The order of the low levels of CHeH⁷⁺ (isosceles triangle with apex angle 90°, R = 0.8 bohr)

Two electrons move in the continuum around fixed nuclei: C and H are each a distance R from He, at an angle of 90°, where R = 0.8. In atomic units Ĥ = h₁ + h₂ + 1/r₁₂, with h = −∇²/2 − 6/r_C − 2/r_He − 1/r_H. Energies omit the nuclear repulsion, 2/0.8 + 12/0.8 + 6/1.1314 ≈ 22.803. The point group is Cs, with C at (0.28, 0, 0), He at (−0.48, −0.25, 0) and H at (−0.73, 0.51, 0). Levels are numbered 1¹A′, 2¹A′, … in each sector. How much of their order can be proved?

Bounds are rounded outwards (lower ones down, upper ones up). Gaps come from the printed numbers.

The states of h below −3.1 are counted by the eigenvalues above 1 of its Birman–Schwinger kernel. Expanding that in 1518 Sturmians, with a bound on the rest, shows that eigenvalue number 15 is at most 0.95, so there are only 14: 10×a′ + 4×a″. Gaussian orbitals |i⟩ approximate those, and 11×a′ + 4×a″ more allow for correlation. Bounds on their residuals prove h ≥ Σ eᵢ|i⟩⟨i| − 3.1(1 − P), where P projects on all 29. These are the main ones used below, with their radius about the centre of charge, their mean inverse distance from each kind of centre (which shows where they sit) and their e:

orbital | √⟨r²⟩ | ⟨1/r_C⟩ | ⟨1/r_He⟩ | ⟨1/r_H⟩ | e
1a′ | 0.394 | 5.98 | 1.28 | 0.89 | −21.419
2a′ | 0.692 | 1.60 | 2.57 | 1.33 | −9.871
3a′ | 0.828 | 1.56 | 1.19 | 1.13 | −7.631
1a″ | 0.828 | 1.61 | 1.14 | 0.87 | −7.424
4a′ | 1.1 | 1.61 | 0.81 | 0.67 | −6.681
5a′ | 1.2 | 1.15 | 1.17 | 1.32 | −5.042

Without repulsion a configuration has its bare energy, the sum of its e. A state with an electron outside P is only known to lie above −21.419 − 3.1 = −24.519, a ceiling on every bound from these orbitals. Bazley's projection restores part of the repulsion: by Cauchy–Schwarz, 1/r₁₂ is at least the operator that is (Q r₁₂ Q)⁻¹ on a set Q of configurations and 0 elsewhere, so that replacement lowers every level. Here Q holds all 841 products, and the true Ĥ in the same space gives upper bounds (13 s). Each gap is relative to the level's distance below the one-electron ion at −21.413.

level | leading configuration (uncertified) | its bare energy | lower | upper | gap
1¹A′ | (1a′)² 99% | −21.419 − 21.419 = −42.838 | −39.523 | −39.239 | 1.6%
1³A′ | 1a′ 2a′ 99% | −21.419 − 9.871 = −31.290 | −29.996 | −29.977 | 0.22%
2¹A′ | 1a′ 2a′ 98% | −21.419 − 9.871 = −31.290 | −29.809 | −29.745 | 0.77%
2³A′ | 1a′ 3a′ 98% | −21.419 − 7.631 = −29.050 | −27.720 | −27.699 | 0.33%
3¹A′ | 1a′ 3a′ 96% | −21.419 − 7.631 = −29.050 | −27.595 | −27.548 | 0.77%
1³A″ | 1a′ 1a″ 98% | −21.419 − 7.424 = −28.843 | −27.478 | −27.452 | 0.43%
1¹A″ | 1a′ 1a″ 97% | −21.419 − 7.424 = −28.843 | −27.338 | −27.282 | 0.95%
3³A′ | 1a′ 4a′ 98% | −21.419 − 6.681 = −28.100 | −26.878 | −26.860 | 0.33%
4¹A′ | 1a′ 4a′ 96% | −21.419 − 6.681 = −28.100 | −26.713 | −26.656 | 1.1%
4³A′ | 1a′ 5a′ 92% | −21.419 − 5.042 = −26.461 | −25.527 | −25.488 | 0.96%
5¹A′ | 1a′ 5a′ 85% | −21.419 − 5.042 = −26.461 | −25.447 | −25.377 | 1.8%

The same calculation puts every other level at −25.322 or above, so exactly 6·1 + 5·3 = 21 states lie lower, counting each level's spin and spatial degeneracy. The proved order is 1¹A′ < 1³A′ < 2¹A′ < 2³A′ < 3¹A′ < 1³A″ < 1¹A″ < 3³A′ < 4¹A′ < 4³A′ < 5¹A′.

Separate Temple–Lehmann bounds with correlated Gaussians narrow 1¹A′ to [−39.2497636, −39.2496977], 1³A′ to [−29.979762, −29.979049] and 1³A″ to [−27.45644, −27.45537].

Where one configuration makes up at least half of both a triplet and a singlet of the same symmetry, the best of these enclosures test Hund's rule. The means are those of the pure configuration in each spin:

configuration | levels | ⟨r₁₂⟩ | ⟨1/r₁₂⟩ | singlet − triplet | lower level
1a′ 2a′ | 1³A′, 2¹A′ | 0.864, 0.821 | 1.34, 1.61 | [0.170049, 0.234762] | triplet
1a′ 3a′ | 2³A′, 3¹A′ | 0.853, 0.805 | 1.40, 1.62 | [0.104, 0.172] | triplet
1a′ 1a″ | 1³A″, 1¹A″ | 0.831, 0.780 | 1.44, 1.68 | [0.11737, 0.17444] | triplet
1a′ 4a′ | 3³A′, 4¹A′ | 0.931, 0.904 | 1.28, 1.55 | [0.147, 0.222] | triplet
1a′ 5a′ | 4³A′, 5¹A′ | 1.26, 1.25 | 1.01, 1.14 | [0.041, 0.150] | triplet